# A lower bound from separate bonds, with squares for the couplings between them: one B–C π bond and one C–H σ bond of the anion B1[CH-]C1

The anion C₂H₄B⁻ (SMILES B1[CH-]C1, with its heavy atoms numbered from the left). Bond lengths in Å: B–C2 1.40; C2–H5 1.09. We keep 4 electrons in 4 atom-centred combinations of RHF/cc-pVDZ orbitals, and freeze the other 18. They are 1 = sp(C2→H5), 2 = s(H5), 3 = p(B), 4 = p(C2). Only the Coulomb integrals (pp|qq) and the larger exchange integrals (pq|pq) are kept, and the mean field of the others is included in h.

H = Σ h_pq E_pq + ½ Σ (pq|rs) (E_pq E_rs − δ_qr E_ps), where E_pq = a†_p↑ a_q↑ + a†_p↓ a_q↓. It is defined by these rounded integrals, in units of 10 millihartree, with h_pq = h_qp and (pq|rs) = (qp|rs) = (rs|pq). Any others are zero.
h11 = −165, h22 = −125, h33 = −74, h44 = −139, h12 = −42, h34 = −14
(11|11) = 83, (11|22) = 50, (11|33) = 28, (11|44) = 59, (22|22) = 79, (22|33) = 20, (22|44) = 37, (33|33) = 49, (33|44) = 31, (44|44) = 57
(14|14) = 7

Proved bounds are rounded outwards, the gaps between them come from the printed numbers, and a number after “at most” is rounded up. Means, estimates and other approximate numbers below are rounded one at a time, so a list of them can miss its exact total in the last digit, and one that shows as zero may just be small. The bounds and gains that are used to compare choices come from unrounded coefficients, so a proof with rounded ones can differ from them. Choices that are combined are tuned again together, so their gains do not simply add.

The aim is to bound the lowest energy E of 4 electrons from below, while solving nothing larger than two orbitals. Write E12 for E_pq with p = 1 and q = 2, n1 = E11, T12 = E12 + E21, d1 = n1 (n1 − 1)/2 for double occupation, and |X|² = X†X.

An exchange integral K = (pq|pq) contributes −½ K n_p n_q − 2K S_p·S_q + K P_pq to H, where S_p is the spin in orbital p and P_pq = (E_pq² + E_qp²)/2 moves a pair. Between fragments, count its first term as part of the Coulomb repulsion.

## Choosing the fragments

Keep together pairs of orbitals that form bonds in the Hartree–Fock state, and give each fragment the number of electrons that it has there, rounded:
A: orbitals 1 and 2, joined by h12 = −42, with two electrons
B: orbitals 3 and 4, joined by h34 = −14, with two electrons
Solving each bond in the mean field of the rest gives occupations near m = (1.1, 0.9, 0.7, 1.3). The potential that these put on each orbital from the other fragments is (91.75, 62.1, 48.8, 94.35). Measure each fragment's excess of electrons Q, and each bond's dipole D, from them:
QA = n1 + n2 − 2, QB = n3 + n4 − 2
DA = (n1 − n2)/2 − 0.1, DB = (n3 − n4)/2 + 0.3

Then, with the mean field's double counting as the constant,
H = −156.815 + HA + HB + W − 14 S1·S4 + 7 P14
HA = −73.25 n1 − 62.9 n2 + 83 d1 + 79 d2 + 50 n1 n2 − 42 T12
HB = −25.2 n3 − 44.65 n4 + 49 d3 + 57 d4 + 31 n3 n4 − 14 T34
W = 35.125 QA QB − 22.25 QA DB + 13.25 QB DA − 10.5 DA DB

## A trial state

Each bond's lowest singlet comes from a 3 × 3 matrix. With the electrons created in the order of their orbitals, up before down, the fragments' states are close to
φA = 45|20⟩ + 50|↑↓⟩ − 50|↓↑⟩ + 38|02⟩, with ⟨HA⟩ ≈ −156.35 and ⟨DA²⟩ ≈ 0.41
φB = 23|20⟩ + 49|↑↓⟩ − 49|↓↑⟩ + 50|02⟩, with ⟨HB⟩ ≈ −59.81 and ⟨DB²⟩ ≈ 0.33
From the unrounded means, their product Φ has an energy of about −372.96. Mixing in a little of what the couplings do to it, in amounts that are tuned numerically with the whole of H, gives
ψ = (1 + 0.07 DA DB) Φ
and summing exactly over its determinants shows that E ≤ −373.05.

## A first bound

Each P_pq − 2 S_p·S_q is at least −1, as its two parts act on different occupations, so the exchange contributes at least −7. W has only cross terms, and since 2xy ≥ −x² − y², it becomes a sum of squares once enough of each Q² and D² is added. What is added is subtracted from that fragment's Hamiltonian. The amounts are tuned numerically. A Q² costs nothing so long as the fragment still prefers its own number of electrons, but a D² costs its mean value, so the tuning keeps those small.

Completing squares exactly, with the last Q eliminated, confirms that
W + 50.7 QA² + 26.6 QB² + 7.8 DA² + 10.3 DB² ≥ 0.
Subtract from each fragment's Hamiltonian all the terms that were added for it to complete squares, and also μQ, with μ = 23, which changes nothing as the Q add up to zero. Its lowest levels with each number of electrons, rounded down, are then these.

| fragment | 0 | 1 | 2 | 3 | 4 |
| --- | --- | --- | --- | --- | --- |
| A | −156.88 | −140.04 | −159.64 | −141.03 | −159.18 |
| B | −61.33 | −57.52 | −63.53 | −57.13 | −63.03 |

Adding the lowest of each gives E ≥ −156.815 − 7 − 159.64 − 63.53 = −386.985.

The lower bound is at most 13.94 below the upper bound. Evaluating each nonnegative part in ψ shows where that slack lies.

| part | slack |
| --- | --- |
| the bound on the exchange | 7.00 |
| the quadratic form | 6.35 |
| fragment A, above its lowest level | 0.19 |
| fragment B, above its lowest level | 0.39 |
| rounding of the total and of the rows above | 0.01 |

## What to improve

The couplings lower the energy from Φ to ψ by only about 0.09, as they act at second order, while this bound pays for them at first order. The cure is to use squares whose large part gives zero on Φ.

With the best coefficients, better squares would gain this much (computed, not proved).

| better squares for | gain |
| --- | --- |
| the exchange | 5.12 |
| the dipoles | 6.33 |

Treat the exchange and the dipoles. Together they could gain about 12.56.

Besides rounding, two things can make a proof fall short: its tuning leaves safety margins, and it doesn't split a coupling between two fragments if either unrounded part would be under a fifth of it.

## Squares for the exchange

The spin S_p of one orbital in a bond turns the bond's singlet into its triplet. So does the anti-Hermitian spin current S_pq − S_qp, where S_pq = ½ a_p† σ a_q with σ the Pauli matrices. A combination Y of the two annihilates the singlet if, apart from its sign, the current's coefficient is the covalent amplitude divided by the sum of the ionic ones. Rounding that gives
Y1 = S1 − 0.6(S12 − S21)

For a spin S_r in another fragment, summing over components, |α Y_p + ½ τ S_r|²/α = τ S_p·S_r + α |Y_p|² + (τ²/4α) S_r², and α can grow until an excited level of p's fragment comes down to its ground state. With tuned values, and rounding up,
−14 S1·S4 + 63|Y1|² + 0.78 S4² ≥ 0

Removing a pair from orbital p, with b_p = a_p↓ a_p↑, either starts from Q > 0 in its fragment or ends at Q < −1. With brackets for the projectors on these, and e_p = 1 − n_p + d_p for an empty orbital, the squares |α b_p [Q > 0] + τ b_q|²/α + |α′ b_p† [Q < −1] + τ b_q†|²/α′ give, after rounding up,
7 P14 + 49 d1 [QA > 0] + d4 + 72 e1 [QA < −1] + 0.69 e4 ≥ 0

## Squares for the dispersion

Give half of each product of two dipoles to each of its bonds. The terms of W with a dipole are then Σ D V, where the fields are
VA = 13.25 QB − 5.25 DB
VB = −22.25 QA − 5.25 DA
D doesn't vanish on a bond's state φ, but the anti-Hermitian current E_pq − E_qp excites φ in nearly the same way. So R = D + y (E_pq − E_qp) nearly annihilates it, when y minimizes the length of Rφ:
RA = DA − 0.41(E12 − E21), with ⟨|RA|²⟩ ≈ 0.001 in φA
RB = DB − 0.35(E34 − E43), with ⟨|RB|²⟩ ≈ 0.010 in φB
The current drops out of the cross term of the square w |R + V/2w|² = w |R|² + D V + V²/4w, because it commutes with V. That replaces D V by −V²/4w, a polarization energy, and subtracts w |R|² from the bond's Hamiltonian. So w can grow until that brings one of the bond's other levels down to φ. Tuning all the coefficients together gives w = 24.8 for A and w = 20.6 for B. What is left of W is its terms with two Q, which we call W′.

## The improved bound

Completing squares exactly, with the last Q eliminated, confirms that
W′ − VA²/99.2 − VB²/82.4 + 31.4 QA² + 24.9 QB² + 0.6 DA² + 0.5 DB² ≥ 0.
Subtract from each fragment's Hamiltonian all the terms that were added for it to complete squares, and also μQ, with μ = 22, which changes nothing as the Q add up to zero. Its lowest levels with each number of electrons, rounded down, are then these.

| fragment | 0 | 1 | 2 | 3 | 4 |
| --- | --- | --- | --- | --- | --- |
| A | −153.86 | −155.38 | −156.68 | −156.33 | −129.16 |
| B | −58.19 | −55.73 | −60.94 | −53.97 | −56.20 |

Adding the lowest of each gives E ≥ −156.815 − 156.68 − 60.94 = −374.435.

The lower bound is at most 1.39 below the upper bound. Evaluating each nonnegative part in ψ shows where that slack lies.

| part | slack |
| --- | --- |
| the squares for S1·S4 | 0.36 |
| the squares for P14 | 0.37 |
| the square with RA | 0.05 |
| the square with RB | 0.26 |
| the quadratic form | 0.18 |
| fragment A, above its lowest level | 0.10 |
| fragment B, above its lowest level | 0.06 |
| rounding of the total and of the rows above | 0.01 |

## Result

So, rounding outwards, −374.44 ≤ E ≤ −373.05 is proved for this Hamiltonian. The window is 1.39 wide (about 14 millihartree). Diagonalizing in floating point gives E ≈ −373.22, which isn't part of the proof.

# The same method for 6 electrons in 7 orbitals of ethylene beside borane, 2.80 Å apart

Ethylene beside borane, stacked in parallel 2.80 Å apart (atoms 1 to 6 are the first one's). Its heavy atoms lie in the xz plane. Bond lengths in Å: C1–C2 1.32; C1–H4, C2–H6 1.08. We keep 6 electrons in 7 atom-centred combinations of RHF/cc-pVDZ orbitals, and freeze the other 18. They are 1 = sp(C1→H4), 2 = s(H4), 3 = sp(C2→H6), 4 = s(H6), 5 = p(C1), 6 = p(C2), 7 = px(B). Only the Coulomb integrals (pp|qq) and the larger exchange integrals (pq|pq) are kept, and the mean field of the others is included in h. Off-diagonal elements of h that are smaller than 20 millihartree are dropped.

H = Σ h_pq E_pq + ½ Σ (pq|rs) (E_pq E_rs − δ_qr E_ps), where E_pq = a†_p↑ a_q↑ + a†_p↓ a_q↓. It is defined by these rounded integrals, in units of 5 millihartree, with h_pq = h_qp and (pq|rs) = (qp|rs) = (rs|pq). Any others are zero.
h11 = −484, h22 = −370, h33 = −484, h44 = −370, h55 = −448, h66 = −448, h77 = −194, h12 = −82, h13 = 24, h14 = −4, h23 = −4, h34 = −82, h56 = −30, h57 = 9, h67 = 9
(11|11) = 165, (11|22) = 102, (11|33) = 61, (11|44) = 43, (11|55) = 123, (11|66) = 64, (11|77) = 38, (22|22) = 162, (22|33) = 43, (22|44) = 32, (22|55) = 76, (22|66) = 46, (22|77) = 33, (33|33) = 165, (33|44) = 102, (33|55) = 64, (33|66) = 123, (33|77) = 38, (44|44) = 162, (44|55) = 46, (44|66) = 76, (44|77) = 33, (55|55) = 122, (55|66) = 67, (55|77) = 40, (66|66) = 122, (66|77) = 40, (77|77) = 99
(15|15) = 13, (36|36) = 13

The aim is to bound the lowest energy E of 6 electrons from below, while solving nothing larger than two orbitals.

## Choosing the fragments

Keep together pairs of orbitals that form bonds in the Hartree–Fock state, and give each fragment the number of electrons that it has there, rounded:
A: orbitals 1 and 2, joined by h12 = −82, with two electrons
B: orbitals 3 and 4, joined by h34 = −82, with two electrons
C: orbitals 5 and 6, joined by h56 = −30, with two electrons
F: orbital 7, with no electrons
Solving each bond in the mean field of the rest gives occupations near m = (1.1, 0.9, 1.1, 0.9, 1, 1, 0). The potential that these put on each orbital from the other fragments is (286.3, 198.1, 286.3, 198.1, 308.35, 308.35, 223). Measure each fragment's excess of electrons Q, and each bond's dipole D, from them:
QA = n1 + n2 − 2, QB = n3 + n4 − 2, QC = n5 + n6 − 2, QF = n7
DA = (n1 − n2)/2 − 0.1, DB = (n3 − n4)/2 − 0.1, DC = (n5 − n6)/2

Then, with the mean field's double counting as the constant,
H = −801.57 + HA + HB + HC + HF + W + 24 T13 − 4 T14 − 4 T23 + 9 T57 + 9 T67 − 26 S1·S5 + 13 P15 − 26 S3·S6 + 13 P36
HA = −197.7 n1 − 171.9 n2 + 165 d1 + 162 d2 + 102 n1 n2 − 82 T12
HB = −197.7 n3 − 171.9 n4 + 165 d3 + 162 d4 + 102 n3 n4 − 82 T34
HC = −139.65 n5 − 139.65 n6 + 122 d5 + 122 d6 + 67 n5 n6 − 30 T56
HF = 29 n7 + 99 d7
W = 44.75 QA QB + 75.625 QA QC + 35.5 QA QF + 14.5 QA DB + 41.25 QA DC + 75.625 QB QC + 35.5 QB QF + 14.5 QB DA − 41.25 QB DC + 40 QC QF + 29.25 QC DA + 29.25 QC DB + 5 QF DA + 5 QF DB + 7 DA DB + 22.5 DA DC − 22.5 DB DC

## A trial state

Each bond's lowest singlet comes from a 3 × 3 matrix. With the electrons created in the order of their orbitals, up before down, the fragments' states are close to
φA = 47|20⟩ + 50|↑↓⟩ − 50|↓↑⟩ + 37|02⟩, with ⟨HA⟩ ≈ −404.92 and ⟨DA²⟩ ≈ 0.41
φB = 47|20⟩ + 50|↑↓⟩ − 50|↓↑⟩ + 37|02⟩, with ⟨HB⟩ ≈ −404.92 and ⟨DB²⟩ ≈ 0.41
φC = 32|20⟩ + 50|↑↓⟩ − 50|↓↑⟩ + 32|02⟩, with ⟨HC⟩ ≈ −250.80 and ⟨DC²⟩ ≈ 0.29
φF = |0⟩, with ⟨HF⟩ ≈ 0.00
From the unrounded means, their product Φ has an energy of about −1862.22. Mixing in a little of what the couplings do to it, in amounts that are tuned numerically with the whole of H, gives
ψ = (1 − 0.03 DA DB − 0.07 DA DC + 0.07 DB DC − 0.05 E13 − 0.02 E14 + 0.03 E23 − 0.05 E31 − 0.02 E32 + 0.03 E41 − 0.11 E75 − 0.11 E76) Φ
and summing exactly over its determinants shows that E ≤ −1869.23.

## A first bound

Each T lies between −2 and 2, so the hops between fragments contribute at least −100. Each P_pq − 2 S_p·S_q is at least −1, as its two parts act on different occupations, so the exchange contributes at least −26.

Completing squares exactly, with the last Q eliminated, confirms that
W + 101.7 QA² + 101.7 QB² + 53.1 QC² + 1.2 QF² + 17.4 DA² + 17.4 DB² + 37 DC² ≥ 0.
Subtract from each fragment's Hamiltonian all the terms that were added for it to complete squares, and also μQ, with μ = −1, which changes nothing as the Q add up to zero. Its lowest levels with each number of electrons, rounded down, are then these.

| fragment | 0 | 1 | 2 | 3 | 4 |
| --- | --- | --- | --- | --- | --- |
| A | −408.98 | −374.78 | −412.21 | −374.70 | −409.18 |
| B | −408.98 | −374.78 | −412.21 | −374.70 | −409.18 |
| C | −214.40 | −233.00 | −263.98 | −254.30 | −257.00 |
| F | 0.00 | 28.80 | 154.20 | none | none |

Adding the lowest of each gives E ≥ −801.57 − 100 − 26 − 412.21 − 412.21 − 263.98 = −2015.97.

The lower bound is at most 146.74 below the upper bound.

| part | slack |
| --- | --- |
| the bound on the hops | 88.16 |
| the bound on the exchange | 26.00 |
| the quadratic form | 26.20 |
| fragment A, above its lowest level | 0.68 |
| fragment B, above its lowest level | 0.68 |
| fragment C, above its lowest level | 3.75 |
| fragment F, above its lowest level | 1.26 |
| rounding of the total and of the rows above | 0.01 |

## What to improve

The couplings lower the energy from Φ to ψ by only about 7.01, as they act at second order, while this bound pays for them at first order.

For the hops, it may help to use each bond's bonding and antibonding orbitals, which are nearly full and nearly empty unless the bond is stretched. Name them after the bond, with a star for antibonding. Before normalizing, simple ones are
A = (1, 1) and A* = (1, −1) on orbitals 1 and 2, with ⟨nA*⟩ ≈ 0.02 in φA
B = (1, 1) and B* = (1, −1) on orbitals 3 and 4, with ⟨nB*⟩ ≈ 0.02 in φB
C = (1, 1) and C* = (1, −1) on orbitals 5 and 6, with ⟨nC*⟩ ≈ 0.09 in φC
Between the normalized orbitals, the hops are
8 T(A, B) + 12 T(A, B*) + 12 T(A*, B) + 16 T(A*, B*) + (18/√2) T(C, 7)

With the best coefficients, better squares would gain this much (computed, not proved).

| better squares for | gain |
| --- | --- |
| the hops as they stand | 65.04 |
| the hops in terms of bonding and antibonding orbitals | 80.89 |
| the exchange | 20.65 |
| the dipoles | 26.11 |

Combined with the exchange and the dipoles, the two ways of treating the hops would gain about 117.73 and 129.75 in all, when tuned together. Treat the hops in terms of bonding and antibonding orbitals, the exchange and the dipoles.

## Squares for the hops that Pauli's principle blocks

A hop τ T between two nearly full orbitals p and q can hardly act. Summing over spin, |α a_p† − τ a_q†|²/α = τ T_pq + α (2 − n_p) + (τ²/α)(2 − n_q), in which both new terms nearly vanish on Φ. Between two nearly empty orbitals, use |α a_p + τ a_q|²/α in the same way. With α tuned, and rounding up,
8 T(A, B) + 8(2 − nA) + 8(2 − nB) ≥ 0
16 T(A*, B*) + 16 nA* + 16 nB* ≥ 0

## Squares for the charge transfer

Let [Q > 0] and [Q < 0] project on too many and too few electrons in the fragment of orbital p. Removing an electron from p either starts from Q > 0 or ends at Q < 0, so, summing over spin,
|α a_p [Q > 0] + τ a_q|²/α + |α′ a_p† [Q < 0] − τ a_q†|²/α′ = τ T_pq + α n_p [Q > 0] + (τ²/α) n_q + α′ (2 − n_p) [Q < 0] + (τ²/α′)(2 − n_q).
The terms with α and α′ act only on ionized fragments, whose levels have room to come down. A hop's coefficient can be split into a part τ for each of its ends, to use the room in both fragments. With tuned values, and rounding up,
3.5 T(A, B*) + 5.1 nA [QA > 0] + 2.41 nB* + 16(2 − nA) [QA < 0] + 0.77(2 − nB*) ≥ 0
8.5 T(A, B*) + 59 nB* [QB > 0] + 1.23 nA + 8.49(2 − nB*) [QB < 0] + 8.52(2 − nA) ≥ 0
8.5 T(A*, B) + 59 nA* [QA > 0] + 1.23 nB + 8.49(2 − nA*) [QA < 0] + 8.52(2 − nB) ≥ 0
3.5 T(A*, B) + 5.1 nB [QB > 0] + 2.41 nA* + 16(2 − nB) [QB < 0] + 0.77(2 − nA*) ≥ 0
(18/√2) T(C, 7) + 52.2 n7 [QF > 0] + 3.11 nC ≥ 0

## Squares for the exchange

The spin S_p of one orbital in a bond turns the bond's singlet into its triplet. So does the anti-Hermitian spin current S_pq − S_qp, where S_pq = ½ a_p† σ a_q with σ the Pauli matrices. A combination Y of the two annihilates the singlet if, apart from its sign, the current's coefficient is the covalent amplitude divided by the sum of the ionic ones. Rounding that gives
Y1 = S1 − 0.6(S12 − S21)
Y3 = S3 − 0.6(S34 − S43)

With tuned values, and rounding up,
−26 S1·S5 + 39.9|Y1|² + 4.24 S5² ≥ 0
−26 S3·S6 + 39.9|Y3|² + 4.24 S6² ≥ 0

Removing a pair from orbital p, with b_p = a_p↓ a_p↑, either starts from Q > 0 in its fragment or ends at Q < −1. With brackets for the projectors on these, and e_p = 1 − n_p + d_p for an empty orbital, the squares |α b_p [Q > 0] + τ b_q|²/α + |α′ b_p† [Q < −1] + τ b_q†|²/α′ give
10 P15 + 26.4 d1 [QA > 0] + 3.79 d5 + 82 e1 [QA < −1] + 1.22 e5 ≥ 0
3 P15 + 32 d5 [QC > 0] + 0.29 d1 + 12 e5 [QC < −1] + 0.75 e1 ≥ 0
10 P36 + 26.4 d3 [QB > 0] + 3.79 d6 + 82 e3 [QB < −1] + 1.22 e6 ≥ 0
3 P36 + 32 d6 [QC > 0] + 0.29 d3 + 12 e6 [QC < −1] + 0.75 e3 ≥ 0

## Squares for the dispersion

The terms of W with a dipole are then Σ D V, where the fields are
VA = 14.5 QB + 29.25 QC + 5 QF + 3.5 DB + 11.25 DC
VB = 14.5 QA + 29.25 QC + 5 QF + 3.5 DA − 11.25 DC
VC = 41.25 QA − 41.25 QB + 11.25 DA − 11.25 DB
D doesn't vanish on a bond's state φ, but the anti-Hermitian current E_pq − E_qp excites φ in nearly the same way. So R = D + y (E_pq − E_qp) nearly annihilates it, when y minimizes the length of Rφ:
RA = DA − 0.42(E12 − E21), with ⟨|RA|²⟩ ≈ 0.000 in φA
RB = DB − 0.42(E34 − E43), with ⟨|RB|²⟩ ≈ 0.000 in φB
RC = DC − 0.32(E56 − E65), with ⟨|RC|²⟩ ≈ 0.000 in φC
Tuning all the coefficients together gives w = 47.3 for A, w = 47.3 for B and w = 66.6 for C.

## The improved bound

Completing squares exactly, with the last Q eliminated, confirms that
W′ − VA²/189.2 − VB²/189.2 − VC²/266.4 + 47.7 QA² + 47.7 QB² + 45.9 QC² + 0.6 QF² + 2.8 DA² + 2.8 DB² + 2.5 DC² ≥ 0.
Subtract from each fragment's Hamiltonian all the terms that were added for it to complete squares, and also μQ, with μ = −25, which changes nothing as the Q add up to zero. Its lowest levels with each number of electrons, rounded down, are then these.

| fragment | 0 | 1 | 2 | 3 | 4 |
| --- | --- | --- | --- | --- | --- |
| A | −407.62 | −410.33 | −411.23 | −409.14 | −339.68 |
| B | −407.62 | −410.33 | −411.23 | −409.14 | −339.68 |
| C | −260.04 | −250.85 | −263.53 | −261.83 | −258.00 |
| F | 0.00 | 1.20 | 100.20 | none | none |

Adding the lowest of each gives E ≥ −801.57 − 411.23 − 411.23 − 263.53 = −1887.56.

The lower bound is at most 18.33 below the upper bound.

| part | slack |
| --- | --- |
| the squares for T(A, B) | 0.56 |
| the squares for T(A, B*) | 2.47 |
| the squares for T(A*, B) | 2.47 |
| the squares for T(A*, B*) | 0.51 |
| the squares for T(C, 7) | 0.94 |
| the squares for S1·S5 | 2.29 |
| the squares for P15 | 0.99 |
| the squares for S3·S6 | 2.29 |
| the squares for P36 | 0.99 |
| the square with RA | 0.23 |
| the square with RB | 0.23 |
| the square with RC | 0.48 |
| the quadratic form | 2.37 |
| fragment A, above its lowest level | 0.39 |
| fragment B, above its lowest level | 0.39 |
| fragment C, above its lowest level | 0.65 |
| fragment F, above its lowest level | 0.05 |
| rounding of the total and of the rows above | 0.03 |

## Result

So −1887.56 ≤ E ≤ −1869.23 is proved for this Hamiltonian. The window is 18.33 wide (about 92 millihartree). Diagonalizing in floating point gives E ≈ −1870.38, which isn't part of the proof.